Delsarte–Yudin and Cohn–Woo three-point bounds for 14 particles on the sphere S² with the Gaussian core exp(−2r²)

N = 14 classical particles lie on the unit sphere in ℝ³, and r is the chord between two. The energy E sums exp(−2r²) over all 91 pairs, and E₀ is its minimum.

Bounds are rounded outwards (lower ones down, upper ones up). The percentages that pairs and triples leave or close come from the printed bounds.

With t = x·y = 1 − r²/2, a pair has f(t) = exp(4t − 4). The zonal polynomials of S² are P₁ = t, P₂ = (3t² − 1)/2, P₃ = (5t³ − 3t)/2, P₄ = (35t⁴ − 30t² + 3)/8, P₅ = (63t⁵ − 70t³ + 15t)/8, P₆ = (231t⁶ − 315t⁴ + 105t² − 5)/16, … By the addition theorem, each structure factor S_k = 1 + (1/7) Σ_pairs P_k(t) is a sum of squares. For h = Σ c_k P_k,
E = 98 c₀ − 7 h(1) + Σ_pairs (f − h) + 7 Σ_(k≥1) c_k S_k,
so E₀ ≥ 98 c₀ − 7 h(1) if h ≤ f and c₁, c₂, … ≥ 0.

Where should h touch f? The uniform moments are ⟨t^j⟩ = 0, 1/3, 0, 1/5, 0, 1/7, … If S₁ to S_m vanished, a particle's 13 partners would have Σ t^j = 14⟨t^j⟩ − 1 = −1, 11/3, −1, 9/5, −1, 1, … up to j = m. Rule m, the Gauss or Radau quadrature for these sums, puts w partners at each root t of a polynomial. As f's derivatives are nonnegative, its Hermite interpolant there is an h ≤ f. Each has c_k ≥ 0, and proves E₀ ≥ 7 Σ w f. The last column is the rule's own 1 + Σ w P_(m+1)(t), which no real configuration can make negative. All entries are calculated from the unrounded t and w.
m | polynomial | t (w) | f(t) | lower bound | S_(m+1)
1 | 13t + 1 | −1/13 (13) | 0.01346 | 1.22 | −5.4
2 | (t + 1)(9t − 2) | −1 (3.18), 2/9 (9.82) | 0.0003355, 0.04455 | 3.06 | −5.2
3 | 15t² + 3t − 4 | −0.626 (6.21), 0.426 (6.79) | 0.001497, 0.1007 | 4.845 | −2.7
4 | (t + 1)(10t² − t − 2) | −1 (1.3), −2/5 (6.17), 1/2 (5.53) | 0.0003355, 0.003698, 0.1353 | 5.402 | −1.5
5 | 25t³ + 15t² − 9t − 3 | −0.857 (2.58), −0.267 (5.36), 0.524 (5.05) | 0.0005951, 0.006287, 0.1490 | 5.5153 | 1.8
At m = 6, the rule has a root outside (−1, 1). Rule 5 has S₇ = 4.8, S₈ = −0.80, S₉ = −0.64, S₁₀ = 1.2, S₁₁ = 0.39. Imposing S_k ≥ 0 up to k = 20 gives 5.5249.

For an explicit h of degree 5, round the nodes to −0.9, −0.9, −0.3, −0.3, 0.5, 0.5 (doubled where h is tangent). Calculated unrounded and shown to 6 decimals, f's divided differences are
order 0: 0.0005, 0.0005, 0.005517, 0.005517, 0.135335, 0.135335
order 1: 0.002002, 0.00836, 0.022066, 0.162273, 0.541341
order 2: 0.010597, 0.022843, 0.175259, 0.473835
order 3: 0.02041, 0.108868, 0.37322
order 4: 0.063184, 0.188822
order 5: 0.089742
h = 0.0005 + 0.002002(t + 0.9) + 0.010597(t + 0.9)² + 0.02041(t + 0.9)²(t + 0.3) + 0.063184(t + 0.9)²(t + 0.3)² + 0.089742(t + 0.9)²(t + 0.3)²(t − 0.5)
= 0.017181 + 0.06704t + 0.147872t² + 0.242051t³ + 0.233693t⁴ + 0.089742t⁵
= 0.11321 + 0.250731 P₁ + 0.23212 P₂ + 0.136706 P₃ + 0.053416 P₄ + 0.011396 P₅.
Here f − h = (t + 0.9)²(t + 0.3)²(t − 0.5)² f⁽⁶⁾(ξ)/720 ≥ 0, h(1) = 0.79758 and E₀ ≥ 5.511.

Could real particles follow rule 5? Call its shells A, B, C. The polynomials ℓ_a = Σ ℓ_ak P_k that are 1 on shell a and 0 on the others are 0.2375 − 0.3154 P₁ + 0.8192 P₂, 0.2478 − 0.7133 P₁ − 1.4294 P₂, 0.5147 + 1.0288 P₁ + 0.6102 P₂. Sums of their products would be uniform averages, so a pair in shell c, at t, would carry 14 Σ ℓ_ak ℓ_bk P_k(t)/n_k − ℓ_a(1)δ_bc − ℓ_b(1)δ_ac triangles with the other sides a and b, where n_k = 1, 3, 5 counts harmonics. The table uses the unrounded t and ℓ, and takes each triangle on one of its sides.
ab on c | Gram determinant | count
AA on A | −2.459 | 0.038
AB on A | −0.932 | −0.151
AC on A | 0.027 | 1.696
BB on A | 0.001 | 2.263
BC on A | 0.16 | 3.252
CC on A | −0.754 | 0.104
BB on B | 0.747 | 1.768
BC on B | 0.657 | 1.507
CC on B | 0.233 | 1.979
CC on C | 0.464 | 1.898
The count is negative for AB on A. The count is positive, although a negative determinant forbids the triangle, for AA on A and CC on A.

For three distinct particles x, y, z let u = x·y, v = x·z, p = y·z − uv and q = (1 − u²)(1 − v²). The zonal polynomials of the azimuths about x become Q₀ = 1, Q₁ = p, Q₂ = 2p² − q, Q₃ = 4p³ − 3pq, Q₄ = 8p⁴ − 8p²q + q², Q₅ = 16p⁵ − 20p³q + 5pq², … Averaged over triples, M_k[i, j] = 12⟨u^i v^j Q_k⟩ + ⟨u^(i+j) (1 − u²)^k⟩ is positive semidefinite, by the same addition theorem, and the Gram determinant requires q ≥ p². A semidefinite program adds this up to total degree D, and interval arithmetic verifies its bound.
D | moments | nearest shells t (w) with w > 0.06, uncertified | lower bound | seconds
10 | 66 | −0.99 (0.3), −0.86 (1.9), −0.42 (3.2), −0.12 (2.7), 0.53 (4.9) | 5.5307 | 0.6
12 | 101 | …, −0.53 (1.9), −0.22 (3.9), 0.26 (0.3), 0.49 (3.4), 0.6 (1.5) | 5.5429 | 1.6
14 | 146 | …, −0.6 (1.5), −0.38 (1.6), −0.19 (3.1), 0.48 (3.5), 0.6 (1.6) | 5.5493 | 4.1
16 | 203 | …, −0.88 (1.7), −0.5 (2.4), −0.21 (3.5), 0.47 (3.7), 0.6 (1.4) | 5.55424 | 12
At D = 14 and 16 the partners aren't all resolved into sharp shells. Each t is a group's mean, and the rms spread about the means is 0.04 and 0.05.

The best of 1000 numerical descents has, numerically, the point group D6d, 2 kinds of site (12 + 2) and the Delaunay coordinations 5 (×12), 6 (×2). Its pairs lie at t = −1 (×1), −0.894 (×12), −0.583 (×6), −0.456 (×12), −0.208 (×12), −0.188 (×12), 0.456 (×12), 0.477 (×12), 0.604 (×12), where f = 0.0003355, 0.0005127, 0.001776, 0.002951, 0.007961, 0.008650, 0.1137, 0.1236, 0.2053 (at the unrounded t). Its verified energy gives 5.55424 ≤ E₀ ≤ 5.56256. Pairs alone leave 0.68% of the upper bound. Triples close 15.4% of that at D = 10, 47.8% at D = 12, 64.8% at D = 14 and 77.9% at D = 16, leaving 0.15%.

At D = 12 the gain over pairs (uncertified) falls to under 1% without M₁, 33% without M₂, 58% without M₃ and 85% without M₄. It stays above 95% without any one of q ≥ p², M₀ and M₅. These tests don't cover the other constraints. At D = 16, S₁ to S₉ are 0, 0.0020, 0.00050, 0.0064, 0.024, 2.6, 3.0, 0.079, 0.15 in the relaxed optimum (where 0 means under 10⁻⁴) and 0, 0.0045, 0, 0.025, 0, 2.5, 3.1, 0.0022, 0.16 in the trial. On the trial, the certificate's slack comes from M₁ (38%), M₃ (23%), penalized triangles (20%), M₄ (12%) and smaller terms (7%).